Weighted Anderson clusters for the spin-(3/2, ½) Heisenberg dimerized J₁–J₂ chain

Each cell n ∈ ℤ has spins aₙ and bₙ of lengths 3/2 and ½ (ħ = 1), and

H = Σₙ [aₙ·bₙ + 0.5 bₙ·aₙ₊₁ + 0.75 (aₙ·aₙ₊₁ + bₙ·bₙ₊₁)].

Bound the ground-state energy per cell, e, by sharing each coupling among its copies in a finite cluster, equally and then optimally.

Gaps come from the printed, rounded bounds.

If the translates of K add up to H, then e is at least K's lowest level. All bounds are verified and rounded outwards. On the consecutive sites a₁, b₁, a₂, b₂ (written a₁…b₂), equal shares give

K = (1/2) (a₁·b₁ + a₂·b₂ + b₁·a₂) + (3/4) (a₁·a₂ + b₁·b₂).

For total spin 0, with a₁ + b₁ of length 1 or 2, the matrix is [[−27/8, −√15/8], [−√15/8, −21/8]]. The sectors of K begin at −(12 + √6)/4 ≈ −3.6124 for total spin 0 (2 multiplets), −2.969 for 1 (4), −1.681 for 2 (4), 0.299 for 3 (3) and 3 for 4 (1). So e ≥ −3.613.

On a₁…a₃, equal shares give

K = (1/2) (a₁·b₁ + a₂·b₂) + (1/4) (b₁·a₂ + b₂·a₃) + (3/8) (a₁·a₂ + a₂·a₃) + (3/4) b₁·b₂.

The lowest sectors of K begin at −2.774 for total spin ½ (8 multiplets), −3.139 for 3/2 (13), −2.231 for 5/2 (12) and −0.919 for 7/2 (8). So e ≥ −3.139.

The lowest multiplet has ⟨a₁·b₁⟩ = −0.98 and ⟨a₂·b₂⟩ = −0.87; ⟨b₁·a₂⟩ = 0.599 and ⟨b₂·a₃⟩ = 0.568; ⟨a₁·a₂⟩ = −2.82 and ⟨a₂·a₃⟩ = −2.88. To first order, moving part of a positive coupling to a copy with a higher mean raises the level. Optimizing and rounding gives

K = 0.2 a₁·b₁ + 0.8 a₂·b₂ + 0.5 b₁·a₂ + 0.4 a₁·a₂ + 0.35 a₂·a₃ + 0.75 b₁·b₂.

The lowest sectors of K begin at −2.539 for total spin ½, −3.1014 for 3/2, −3.043 for 5/2 and −1.548 for 7/2. So e ≥ −3.102. This cluster's −3.100 in the table below uses the shares before rounding.

Matrix-product states of bond dimension χ give e ≤ −2.732 (χ = 2), −2.854 (χ = 4), −2.903 (χ = 8), −2.921 (χ = 16), −2.925 (χ = 32) and −2.926 (χ = 48). For 7 of the 12 clusters tried, picked by their results, the table has the lower bound with equal shares, that level's total spin, and the bound with optimized shares. A gap is the distance to −2.926 as a fraction of |e| ≈ 2.926.

cluster | spins | states | equal shares | total spin | gap | optimized | gap | time
a₁…b₂ | 4 | 64 | −3.613 | 0 | 23% | −3.613 | 23% | 0.01 s
a₁…a₃ | 5 | 256 | −3.139 | 3/2 | 7.3% | −3.100 | 5.9% | 0.04 s
a₁…b₃ | 6 | 512 | −3.121 | 1 | 6.7% | −3.057 | 4.5% | 0.1 s
a₁…a₄ | 7 | 2048 | −3.110 | ½ | 6.3% | −3.046 | 4.1% | 0.3 s
a₁…b₄ | 8 | 4096 | −3.125 | 0 | 6.8% | −3.030 | 3.6% | 1 s
b₁…b₅ | 9 | 8192 | −3.179 | ½ | 8.6% | −3.016 | 3.1% | 1 s
a₁…a₅ | 9 | 16384 | −3.025 | 3/2 | 3.4% | −2.978 | 1.8% | 3 s

So −2.978 ≤ e ≤ −2.926. The lower bound comes from the row a₁…a₅, by a separate certificate that is not printed. The cluster b₁…b₅, which cuts a₁·b₁, a₁·a₂, b₀·b₁ on the left and b₅·a₆, a₅·a₆, b₅·b₆ on the right, leaves an optimized gap of 0.090, which is 1.7 times the 0.052 of a₁…a₅, which cuts b₀·a₁, a₀·a₁, b₀·b₁ on the left and a₅·b₅, a₅·a₆, b₄·b₅ on the right. On a₁…a₄ optimizing gains 0.064. With the rest kept equal, reweighting aₙ·bₙ alone recovers 40% of the unrounded gain; bₙ·aₙ₊₁ alone, 11%; aₙ·aₙ₊₁ and bₙ·bₙ₊₁ alone, 47% (separate gains need not add up).

On a₁…a₅, the rounded shares below, listed from left to right, prove e ≥ −2.979. This cluster's −2.978 in the table above uses the shares before rounding. At the optimum, some state of the lowest level gives all copies of a term one mean. The means are uncertified.

term | copies' means at equal shares | new shares | common mean at the optimum | trial state
aₙ·bₙ | −1.15, −1.00, −0.99, −1.00 | 0.04, 0.35, 0.44, 0.17 | −1.061 | −1.064
bₙ·aₙ₊₁ | 0.66, 0.63, 0.60, 0.67 | 0.1, 0.18, 0.1, 0.12 | 0.651 | 0.625
aₙ·aₙ₊₁ | −2.86, −2.59, −2.55, −2.96 | 0.14, 0.25, 0.24, 0.12 | −2.679 | −2.604
bₙ·bₙ₊₁ | −0.34, −0.31, −0.37 | 0.16, 0.38, 0.21 | −0.311 | −0.295

Periodic rings have the uncertified energies per cell −2.4258 for 3 cells (above [−2.978, −2.926]), −3.0293 for 4 (below) and −2.7952 for 5 (above).

With coupling J on aₙ·aₙ₊₁ and bₙ·bₙ₊₁, the cluster a₁…a₃ has these rounded best shares. The upper bounds use χ ≤ 16.

J | equal-share bound | shares of aₙ·bₙ | bₙ·aₙ₊₁ | aₙ·aₙ₊₁ | e ≥ | e ≤
0.375 | −1.974 | 0.2, 0.8 | 0.3, 0.2 | 0.2, 0.175 | −1.972 | −1.905
1.125 | −4.436 | 0.205, 0.795 | 0.75, −0.25 | 0.58, 0.545 | −4.384 | −4.041
1.5 | −5.785 | 0.25, 0.75 | 0.75, −0.25 | 0.75, 0.75 | −5.744 | −5.205
2.25 | −8.541 | 0.25, 0.75 | 0.75, −0.25 | 1.125, 1.125 | −8.514 | −7.583